Rotating before bounding: the Majorana–Hubbard model on an open chain of eight sites

The γᵢ are Hermitian, with γᵢγⱼ + γⱼγᵢ = 2δᵢⱼ, and act on 16 states, of both fermion parities. A string is a Hermitian product such as iγ₁γ₂, and squares to 1. Enclose the lowest eigenvalue E₀ of
  (a) H = −iγ₁γ₂ − iγ₂γ₃ + iγ₃γ₄ + iγ₄γ₅ + iγ₅γ₆ − iγ₆γ₇ − iγ₇γ₈ + γ₃γ₄γ₅γ₆
  (b) H = −2iγ₁γ₂ − 2iγ₂γ₃ − 2iγ₃γ₄ − 2iγ₄γ₅ − 2iγ₅γ₆ − 2iγ₆γ₇ − 2iγ₇γ₈ + γ₂γ₃γ₄γ₅ + γ₃γ₄γ₅γ₆

Bounds, including intermediate ones, are rounded outwards (lower ones down, upper ones up). Percentages come from the rounded numbers as printed.

(a) A sum Σ aP of mutually anticommuting strings squares to Σ a², so it is at least −√(Σ a²). Splitting the terms into such groups,
  −iγ₂γ₃ + iγ₃γ₄ ≥ −√(1 + 1) = −√2
  iγ₄γ₅ + iγ₅γ₆ ≥ −√(1 + 1) = −√2
  −iγ₆γ₇ − iγ₇γ₈ ≥ −√(1 + 1) = −√2
  −iγ₁γ₂ + γ₃γ₄γ₅γ₆ ≥ −2 (term by term)
and E₀ ≥ −2 − 3√2 ≥ −6.2427.

A unitary U = exp(iθG/2) keeps the spectrum but changes this bound, so G and θ can be chosen to improve it. A string P that anticommutes with G becomes U†PU = cP + i·sPG, where c = cos θ and s = sin θ. G = iγ₃γ₅ with c = 0.6, s = −0.8 sends
  −iγ₂γ₃ → −(3i/5)γ₂γ₃ − (4i/5)γ₂γ₅, iγ₃γ₄ → (3i/5)γ₃γ₄ − (4i/5)γ₄γ₅, iγ₄γ₅ → (3i/5)γ₄γ₅ + (4i/5)γ₃γ₄, iγ₅γ₆ → (3i/5)γ₅γ₆ − (4i/5)γ₃γ₆
and gives H′ = −iγ₁γ₂ − (3i/5)γ₂γ₃ − (4i/5)γ₂γ₅ + (7i/5)γ₃γ₄ − (i/5)γ₄γ₅ + (3i/5)γ₅γ₆ − (4i/5)γ₃γ₆ − iγ₆γ₇ − iγ₇γ₈ + γ₃γ₄γ₅γ₆.
G = γ₂γ₃γ₄γ₆ with c = 0.6, s = −0.8 sends
  −iγ₁γ₂ → −(3i/5)γ₁γ₂ − 0.8γ₁γ₃γ₄γ₆, −(4i/5)γ₂γ₅ → −(12i/25)γ₂γ₅ + 0.64γ₃γ₄γ₅γ₆, −(i/5)γ₄γ₅ → −(3i/25)γ₄γ₅ + 0.16γ₂γ₃γ₅γ₆, (3i/5)γ₅γ₆ → (9i/25)γ₅γ₆ + 0.48γ₂γ₃γ₄γ₅, −iγ₆γ₇ → −(3i/5)γ₆γ₇ + 0.8γ₂γ₃γ₄γ₇, γ₃γ₄γ₅γ₆ → 0.6γ₃γ₄γ₅γ₆ + (4i/5)γ₂γ₅
and gives H″ = −(3i/5)γ₁γ₂ − 0.8γ₁γ₃γ₄γ₆ − (3i/5)γ₂γ₃ + (8i/25)γ₂γ₅ + 1.24γ₃γ₄γ₅γ₆ + (7i/5)γ₃γ₄ − (3i/25)γ₄γ₅ + 0.16γ₂γ₃γ₅γ₆ + (9i/25)γ₅γ₆ + 0.48γ₂γ₃γ₄γ₅ − (4i/5)γ₃γ₆ − (3i/5)γ₆γ₇ + 0.8γ₂γ₃γ₄γ₇ − iγ₇γ₈.

Grouping again,
  −(3i/5)γ₁γ₂ + 0.48γ₂γ₃γ₄γ₅ + 0.16γ₂γ₃γ₅γ₆ ≥ −0.785
  −(3i/5)γ₂γ₃ + (7i/5)γ₃γ₄ − (4i/5)γ₃γ₆ ≥ −1.721
  (8i/25)γ₂γ₅ − (3i/25)γ₄γ₅ + (9i/25)γ₅γ₆ ≥ −0.497
  −0.8γ₁γ₃γ₄γ₆ + 1.24γ₃γ₄γ₅γ₆ − (3i/5)γ₆γ₇ ≥ −1.593
  0.8γ₂γ₃γ₄γ₇ − iγ₇γ₈ ≥ −1.281
so E₀ ≥ −5.877.

For an upper bound, use the original H and start from the state with iγ₁γ₂ = iγ₇γ₈ = 1, iγ₃γ₄ = iγ₅γ₆ = −1. Apply U in turn for
  G = iγ₄γ₆, c₁ = 15/17, s₁ = 8/17
  G = iγ₆γ₈, c₂ = 24/25, s₂ = 7/25
  G = iγ₁γ₃, c₃ = 12/13, s₃ = −5/13
Only products of the fixed strings have nonzero means in the starting state, so ⟨iγ₁γ₂⟩ = c₃ = 12/13, ⟨iγ₂γ₃⟩ = −s₃ = 5/13, ⟨iγ₃γ₄⟩ = −c₁c₃ = −180/221, ⟨iγ₄γ₅⟩ = −s₁ = −8/17, ⟨iγ₅γ₆⟩ = −c₁c₂ = −72/85, ⟨iγ₆γ₇⟩ = s₂ = 7/25, ⟨iγ₇γ₈⟩ = c₂ = 24/25, ⟨γ₃γ₄γ₅γ₆⟩ = −c₂c₃ = −288/325. This gives ⟨H⟩ = −12/13 − 5/13 − 180/221 − 8/17 − 72/85 − 7/25 − 24/25 − 288/325 ≤ −5.5659.

Hence −5.877 ≤ E₀ ≤ −5.5659, a gap of 5.6% of the trial energy's depth below the spectrum's mean (at 0). Numerically (uncertified) E₀ ≈ −5.5864, so the lower bound has 93% of the slack.

(b) Grouping the terms,
  −2iγ₁γ₂ − 2iγ₂γ₃ ≥ −√(4 + 4) = −2√2
  −2iγ₃γ₄ − 2iγ₄γ₅ ≥ −√(4 + 4) = −2√2
  γ₂γ₃γ₄γ₅ − 2iγ₅γ₆ ≥ −√(1 + 4) = −√5
  −2iγ₆γ₇ − 2iγ₇γ₈ ≥ −√(4 + 4) = −2√2
  γ₃γ₄γ₅γ₆ ≥ −1
and E₀ ≥ −1 − 6√2 − √5 ≥ −11.7214.

G = iγ₁γ₃ with c = 0.6, s = −0.8 sends
  −2iγ₁γ₂ → −(6i/5)γ₁γ₂ + (8i/5)γ₂γ₃, −2iγ₂γ₃ → −(6i/5)γ₂γ₃ − (8i/5)γ₁γ₂, −2iγ₃γ₄ → −(6i/5)γ₃γ₄ + (8i/5)γ₁γ₄, γ₂γ₃γ₄γ₅ → 0.6γ₂γ₃γ₄γ₅ + 0.8γ₁γ₂γ₄γ₅, γ₃γ₄γ₅γ₆ → 0.6γ₃γ₄γ₅γ₆ − 0.8γ₁γ₄γ₅γ₆
and gives H′ = −(14i/5)γ₁γ₂ + (2i/5)γ₂γ₃ − (6i/5)γ₃γ₄ + (8i/5)γ₁γ₄ − 2iγ₄γ₅ − 2iγ₅γ₆ − 2iγ₆γ₇ − 2iγ₇γ₈ + 0.6γ₂γ₃γ₄γ₅ + 0.8γ₁γ₂γ₄γ₅ + 0.6γ₃γ₄γ₅γ₆ − 0.8γ₁γ₄γ₅γ₆.

Grouping again,
  −(14i/5)γ₁γ₂ + (8i/5)γ₁γ₄ + 0.6γ₂γ₃γ₄γ₅ ≥ −3.281
  (2i/5)γ₂γ₃ + 0.6γ₃γ₄γ₅γ₆ ≥ −0.722
  −(6i/5)γ₃γ₄ + 0.8γ₁γ₂γ₄γ₅ − 0.8γ₁γ₄γ₅γ₆ ≥ −1.65
  −2iγ₄γ₅ − 2iγ₅γ₆ ≥ −2.829
  −2iγ₆γ₇ − 2iγ₇γ₈ ≥ −2.829
so E₀ ≥ −11.311.

For an upper bound, use the original H and start from the state with iγ₁γ₂ = iγ₄γ₅ = iγ₃γ₆ = iγ₇γ₈ = 1. Apply U in turn for
  G = iγ₄γ₆, c₁ = 3/5, s₁ = −4/5
  G = iγ₁γ₃, c₂ = 15/17, s₂ = −8/17
  G = iγ₆γ₈, c₃ = 12/13, s₃ = 5/13
  G = γ₁γ₃γ₄γ₅, c₄ = 40/41, s₄ = 9/41
Then ⟨iγ₁γ₂⟩ = c₂c₄ + c₁s₂s₄ = 2784/3485, ⟨iγ₂γ₃⟩ = −s₂c₄ + c₁c₂s₄ = 401/697, ⟨iγ₃γ₄⟩ = −s₁c₂ = 12/17, ⟨iγ₄γ₅⟩ = c₁ = 3/5, ⟨iγ₅γ₆⟩ = −s₁c₃c₄ = 384/533, ⟨iγ₆γ₇⟩ = s₃ = 5/13, ⟨iγ₇γ₈⟩ = c₃ = 12/13, ⟨γ₂γ₃γ₄γ₅⟩ = c₁s₂c₄ − c₂s₄ = −327/697, ⟨γ₃γ₄γ₅γ₆⟩ = −c₂c₃c₄ − c₁s₂c₃s₄ = −33408/45305. This gives ⟨H⟩ = −2·(2784/3485) − 2·(401/697) − 2·(12/17) − 2·(3/5) − 2·(384/533) − 2·(5/13) − 2·(12/13) − 327/697 − 33408/45305 ≤ −10.6229.

Hence −11.311 ≤ E₀ ≤ −10.6229, a gap of 6.5% of the trial energy's depth below the spectrum's mean (at 0). Numerically E₀ ≈ −10.6844, so the lower bound has 91% of the slack.